Three protons and seven neutrons in the 0g9/2 shell with a schematic force: bounds on the lowest I = 3, T = 2 level

Three protons and seven neutrons occupy one j = 9/2 orbit, a finite basis of 20 states. In MeV,
H = 3 n₀ − n₂ + 2 n₃ − 3 n₅ − n₆ − 3 n₇ + n₈ + n₉,
where n_J counts the pairs of angular momentum J = 0, …, 9 (isospin 1 for even J, 0 for odd). Bound E, the lowest of the 54 levels with total spin I = 3 and isospin T = 2.

Bounds are rounded outwards (lower ones down, upper ones up), and the certificate's collected terms down. Gaps and percentages come from the printed numbers.

⟨H⟩ depends only on the mean n_J ≥ 0, so minimizing it under any conditions that every state obeys bounds E from below. There are 10·9/2 = 45 pairs, so E ≥ 45·(−3) = −135. Written as a sum over pairs, T² fixes Y = n₀ + n₂ + n₄ + n₆ + n₈ at T(T + 1)/2 + 3·10·8/8 = 33. Likewise I² fixes X = 2 n₁ + 6 n₂ + 12 n₃ + 20 n₄ + 30 n₅ + 42 n₆ + 56 n₇ + 72 n₈ + 90 n₉ at I(I + 1) + 10·8·j(j + 1) = 12 + 1980 = 1992. These sum rules give −69.00, at n₅ = 33/13, n₆ = 33 and n₇ = 123/13.

The square of the rank-k multipole operator (k = 2, …, 9) can't be negative. Recoupled into pairs, it is G_k = 10 + 2 Σ R_k(J) n_J ≥ 0, with R_k(J) = −10(−1)^J{9/2 9/2 J; 9/2 9/2 k} (a 6j symbol). The isovector one (k ≥ 1) is G′_k = 30 + 2 (Σ_(J even) − 3 Σ_(J odd)) R_k(J) n_J ≥ 0. The SO(5) quasi-spin Casimir gives n₀ = [(10 − v)(16 − v)/4 + t(t + 1) − 6]/10 at seniority v and reduced isospin t. State counting allows (v, t) = (2, 0), (4, 2), (4, 1), (6, 2), (6, 1) and (6, 0), with n₀ = 11/5, 9/5, 7/5, 1, 3/5 and 2/5, so 2/5 ≤ n₀ ≤ 11/5.

Of these 19 inequalities the minimum violates six. Each step imposes the violated one that raises the bound most. Only the closest runners-up are named, and bounds come from the unrounded minima.
1. G₂ = 10 + (66 n₀ + 58 n₁ + 43 n₂ + 23 n₃ + n₄ − 19 n₅ − 32 n₆ − 32 n₇ − 12 n₈ + 36 n₉)/33 is −32.6 there. Imposing G₂ ≥ 0 gives E ≥ −45.43, at n₂ ≈ 11.66, n₆ = 86/9, n₇ = 12 and n₈ = 389/33. In its place, G′₆ (which was −16) would give −51.13, G₆ (which was −12) would give −58.62 and G₇ (which was −4.8) would give −65.01.
2. G′₆ = 30 + (858 n₀ − 390 n₁ − 416 n₂ + 480 n₃ + 328 n₄ − 312 n₅ − 365 n₆ − 741 n₇ − 75 n₈ − 27 n₉)/429 is −12.2 there. Imposing G′₆ ≥ 0 gives E ≥ −36.55, at n₂ ≈ 8.93, n₅ ≈ 8.90, n₆ ≈ 7.84, n₇ ≈ 3.10 and n₈ ≈ 16.23. In its place, G₉ (which was −2.9) would give −42.03, G₆ (which was −4.6) would give −42.05 and G₃ (which was −12) would give −43.40.
3. Imposing n₀ ≥ 2/5 gives E ≥ −35.90, at n₀ = 2/5, n₂ ≈ 8.68, n₅ ≈ 8.05, n₆ ≈ 8.17, n₇ ≈ 3.95 and n₈ ≈ 15.75. In its place, G₃ (which was −2.8) would give −36.38.
4. G₃ = 10 − (6006 n₀ + 4550 n₁ + 2093 n₂ − 555 n₃ − 2429 n₄ − 2709 n₅ − 1120 n₆ + 1568 n₇ + 2940 n₈ − 1764 n₉)/3003 is −4.0 there. Imposing G₃ ≥ 0 gives E ≥ −35.65, at n₀ = 2/5, n₂ ≈ 8.29, n₅ ≈ 7.55, n₆ ≈ 10.79, n₇ ≈ 3.27, n₈ ≈ 13.52 and n₉ ≈ 1.18. In its place, G₆ (which was −3.1) would give −35.86.
5. G₆ = 10 + (858 n₀ + 130 n₁ − 416 n₂ − 160 n₃ + 328 n₄ + 104 n₅ − 365 n₆ + 247 n₇ − 75 n₈ + 9 n₉)/429 is −5.0 there. Imposing G₆ ≥ 0 gives E ≥ −35.43, at n₀ = 2/5, n₂ ≈ 7.77, n₄ ≈ 3.58, n₅ ≈ 2.63, n₆ ≈ 10.79, n₇ ≈ 7.51, n₈ ≈ 10.47 and n₉ ≈ 1.86. In its place, G′₃ (which was −3.2) would give −35.62.
6. G₉ = 10 − (92378 n₀ − 75582 n₁ + 50388 n₂ − 27132 n₃ + 11628 n₄ − 3876 n₅ + 969 n₆ − 171 n₇ + 19 n₈ − n₉)/46189 is −0.16 there. Imposing G₉ ≥ 0 gives E ≥ −35.27, at n₀ = 2/5, n₁ ≈ 0.0584, n₂ ≈ 7.70, n₄ ≈ 3.60, n₅ ≈ 2.55, n₆ ≈ 10.89, n₇ ≈ 7.51, n₈ ≈ 10.42 and n₉ ≈ 1.88.
Now all 19 hold. For a certificate, subtract the conditions with rounded multipliers, collect terms, and give all 45 pairs the lowest coefficient:
H ≥ H − 1.103 G₂ − 0.3472 G′₆ − 2.881 (n₀ − 2/5) − 0.07101 G₃ − 0.1918 G₆ − 1.044 G₉ − 2.418 (Y − 33) − 0.03472 (X − 1992)
≥ 115.5945 − 3.3530 n₀ − 3.3514 n₁ − 3.3525 n₂ − 0.1288 n₃ − 3.3526 n₄ − 3.3522 n₅ − 3.3527 n₆ − 3.3523 n₇ − 3.3526 n₈ − 3.3520 n₉
≥ 115.5945 − 45·3.3530 ≥ −35.30. The unrounded certificate, which isn't printed, proves the stronger −35.27.
Leaving out one group at a time, the linear program falls to −48.43 without the even-rank G_k, to −36.14 without seniority, to −35.91 without the G′_k and to −35.86 without the odd-rank G_k.

Trial states in this sector bound E from above. One of greatest G₂, with n_J ≈ 1.05, 0.94, 5.88, 2.05, 6.69, 1.79, 7.54, 2.21, 11.83, 5.00, gives E ≤ −1.33. The best I = 3, T = 2 vector in 810 determinants (0.2 s), with n_J ≈ 0.71, 0.28, 4.73, 1.04, 6.89, 3.31, 9.38, 4.59, 11.29, 2.77, gives E ≤ −19.54. The best vector's excess of 15.76 MeV over −35.30 comes from the certificate's terms (multiplier times value in the unrounded state), led by 0.3472·12.5 for G′₆ (28%), 3.2242·1.04 for n₃ (21%), 1.044·2.85 for G₉ (19%), 1.103·2.48 for G₂ (17%) and 0.1918·5.34 for G₆ (6%).

For O of the form a†a†a† (T1) or a†a†a (T2), the three-body terms of O†O + OO† ≥ 0 cancel, which leaves 49 matrix conditions on the n_J, of size ≤ 10. Step 6 violates 22, above all T2 at rank 7/2 and isospin 1/2. That one implies 59 n₀ + 133 n₁ − 24 n₂ + 69 n₃ + 40 n₄ + 40 n₅ − 21 n₆ − 17 n₇ + 3 n₉ ≥ 0, where step 6 has −258, and this cut alone gives −32.90. With all 49, a minimum (uncertified) has n_J ≈ 0.60, 0.18, 5.48, 0.64, 6.29, 2.94, 9.44, 6.07, 11.19, 2.16.
conditions | E ≥ | gap | time
sum rules | −69.00 | 442% | <1 ms
linear program | −35.27 | 141% | 3 ms
+ T1 | −27.41 | 70% | 30 ms
+ T2 | −25.52 | 53% | 0.1 s
Gaps to the upper bound are shares of the 11.19 MeV of binding below −8.35, the mean energy of all T = 2 states. So −25.52 ≤ E ≤ −19.54 MeV, with the lower bound from the T2 row, whose own certificate isn't printed.

Nearby spins have these numbers of levels, two lower bounds and upper bound.
I | levels | linear program | + T1, T2 | E ≤
0 | 7 | −35.11 | −24.64 | −19.18
1 | 26 | −35.62 | −24.94 | −20.84
2 | 36 | −35.48 | −25.32 | −18.29
3 | 54 | −35.27 | −25.52 | −19.54
4 | 59 | −34.99 | −25.43 | −19.87
5 | 68 | −34.65 | −25.14 | −19.08
6 | 69 | −34.23 | −24.73 | −20.06
7 | 71 | −33.67 | −24.21 | −20.17
The lowest T = 2 level lies at or below −20.84. Run on all 22 possible spins, listed or not, the linear program leaves I ≤ 17 for it, the least bound among the rest being −19.35 at I = 18. Adding T1 and T2 leaves I ≤ 10, the least bound among the rest being −20.79 at I = 11.